Critical couplings of the finite-range well r(1 − r²)², from Birman–Schwinger traces

In the continuum in three dimensions, H = −∇² − g v(r) (ħ = 1, mass ½), with v(r) = r(1 − r²)² for r < 1 and v = 0 beyond. Bound states with ℓ = 0 appear at couplings g₁ < g₂ < …. Bound the first two from the sums Tₙ = Σⱼ gⱼ⁻ⁿ, then repeat for ℓ = 1 and for ℓ = 2.

Bounds are rounded outwards (lower ones down, upper ones up). Percentages come from the printed numbers.

At zero energy the radial function is f, with f″ + 2f′/r = −g v f and f(0) = 1. It joins 1/r at r = 1 when the Jost function D(g) = f(1) + f′(1) vanishes. In f = Σ(−g)ⁿfₙ, with f₀ = 1, the step from v fₙ to fₙ₊₁ turns r^p into r^(p+2)/((p + 2)(p + 3)). With D = Σ(−g)ⁿdₙ, so that dₙ₊₁ = ∫₀¹ r v fₙ dr:

v f₀ = r − 2r³ + r⁵
f₁ = r³/12 − r⁵/15 + r⁷/56
d₁ = 1/3 − 2/5 + 1/7 = 8/105 ≈ 0.07619048
v f₁ = r⁴/12 − 7r⁶/30 + 197r⁸/840 − 43r¹⁰/420 + r¹²/56
f₂ = r⁶/504 − 7r⁸/2160 + 197r¹⁰/92400 − 43r¹²/65520 + r¹⁴/11760
d₂ = 1/72 − 7/240 + 197/8400 − 43/5040 + 1/784 = 9/9800 ≈ 0.0009183673
d₃ ≈ 4.408485×10⁻⁶, d₄ ≈ 1.133313×10⁻⁸

Decimals are shown rounded, and later steps use unrounded values. D is the determinant Π(1 − g/gⱼ) of a positive kernel, so T₁ = d₁, T₂ = d₁T₁ − 2d₂, and so on by Newton's identities:

T₂ = 64/11025 − 9/4900 = 1/252 ≈ 0.003968254
T₃ = 2/6615 − 3/42875 + 707159/53469541125 = 2144/8729721 ≈ 0.0002455978
T₄ ≈ 0.00001871221 − 3.644315×10⁻⁶ + 3.358846×10⁻⁷ − 4.533253×10⁻⁸ ≈ 0.00001535845

Positivity means Tₙ^(−1/n) < g₁ < Tₙ₋₁/Tₙ. By Bonferroni's inequalities, the first zero of D cut off at order n is a lower bound for odd n and an upper one for even n. A validated node count gives 15.974439 < g₁ < 15.974440, and brackets give each printed bound's relative error, from the middle of that interval.

n | Tₙ^(−1/n) | Tₙ₋₁/Tₙ | zero at order n
1 | 13.1 (18%) | none | 13.1 (18%)
2 | 15.874 (0.63%) | 19.2 (20%) | 16.35 (2.4%)
3 | 15.9682 (0.039%) | 16.16 (1.2%) | 15.960 (0.090%)
4 | 15.97398 (0.0029%) | 15.992 (0.11%) | 15.97482 (0.0024%)

Four traces also define a 2×2 Ritz problem, (T₁ − gT₂)(T₃ − gT₄) = (T₂ − gT₃)², or g² − 311.4427g + 4721.921 = 0. Its roots G₁ ≈ 15.98153 and G₂ ≈ 295.46 give g₁ ≤ 15.9816, 2.5 times closer than T₃/T₄, and g₂ ≤ 296. Taking G₂⁻⁴ ≈ 1.31×10⁻¹⁰ out of T₄ gives g₁ ≥ 15.97401, barely above 15.97398. Taking G₁⁻² ≈ 0.0039153 out of T₂ gives g₂ ≥ 137, which is 12% below the node count's g₂ ≈ 154.98.

For ℓ = 1, the divisor is (p + 2)(p + 5) and D = f(1) + f′(1)/3:
v f₀ = r − 2r³ + r⁵
f₁ = r³/18 − r⁵/20 + r⁷/70
d₁ = 1/9 − 2/15 + 1/21 = 8/315 ≈ 0.02539683
v f₁ = r⁴/18 − 29r⁶/180 + 107r⁸/630 − 11r¹⁰/140 + r¹²/70
f₂ = r⁶/972 − 29r⁸/15840 + 107r¹⁰/81900 − 11r¹²/25200 + r¹⁴/16660
d₂ = 1/324 − 29/4320 + 107/18900 − 11/5040 + 1/2940 = 611/3175200 ≈ 0.0001924288
d₃ ≈ 6.899296×10⁻⁷, d₄ ≈ 1.435776×10⁻⁹
T₂ = 64/99225 − 611/1587600 = 59/226800 ≈ 0.0002601411
T₃ = 59/8930250 − 611/125023500 + 87169076513/42114963249859500 ≈ 3.789465×10⁻⁶
T₄ ≈ 9.624039×10⁻⁸ − 5.005864×10⁻⁸ + 1.752202×10⁻⁸ − 5.743102×10⁻⁹ ≈ 5.796067×10⁻⁸
Then g² − 677.2800g + 39792.30 = 0, so 64.451 ≤ g₁ ≤ 64.99 and, from T₂, 206 ≤ g₂ ≤ 613.

For ℓ = 2, the divisor is (p + 2)(p + 7) and D = f(1) + f′(1)/5:
v f₀ = r − 2r³ + r⁵
f₁ = r³/24 − r⁵/25 + r⁷/84
d₁ = 1/15 − 2/25 + 1/35 = 8/525 ≈ 0.01523810
v f₁ = r⁴/24 − 37r⁶/300 + 187r⁸/1400 − 67r¹⁰/1050 + r¹²/84
f₂ = r⁶/1584 − 37r⁸/31200 + 187r¹⁰/210000 − 67r¹²/214200 + r¹⁴/22344
d₂ = 1/720 − 37/12000 + 187/70000 − 67/63000 + 1/5880 = 737/8820000 ≈ 0.00008356009
d₃ ≈ 2.373176×10⁻⁷, d₄ ≈ 4.122327×10⁻¹⁰
T₂ = 64/275625 − 737/4410000 = 41/630000 ≈ 0.00006507937
T₃ = 41/41343750 − 737/578812500 + 879156519259/1234852317511312500 ≈ 4.303417×10⁻⁷
T₄ ≈ 6.5575879×10⁻⁹ − 5.4380376×10⁻⁹ + 3.6162680×10⁻⁹ − 1.6489306×10⁻⁹ ≈ 3.086888×10⁻⁹
Then g² − 1212.325g + 147927.1 = 0, so 134.16 ≤ g₁ ≤ 137.7 and, from T₂, 285 ≤ g₂ ≤ 1075.

In these two cases node counts give g₁ ≈ 64.516 and 134.73, and g₂ ≈ 256.40 and 378.61, so g₂/g₁ goes from 9.70 to 3.97 and 2.81. Bargmann's 1/T₁ now falls short of g₁ by 39% and 51%, and T₂^(−1/2) by 3.9% and 8.0%. These intervals don't order the second ℓ = 0 level and the first ℓ = 2 level, which the node count puts at g ≈ 154.98 and 134.73.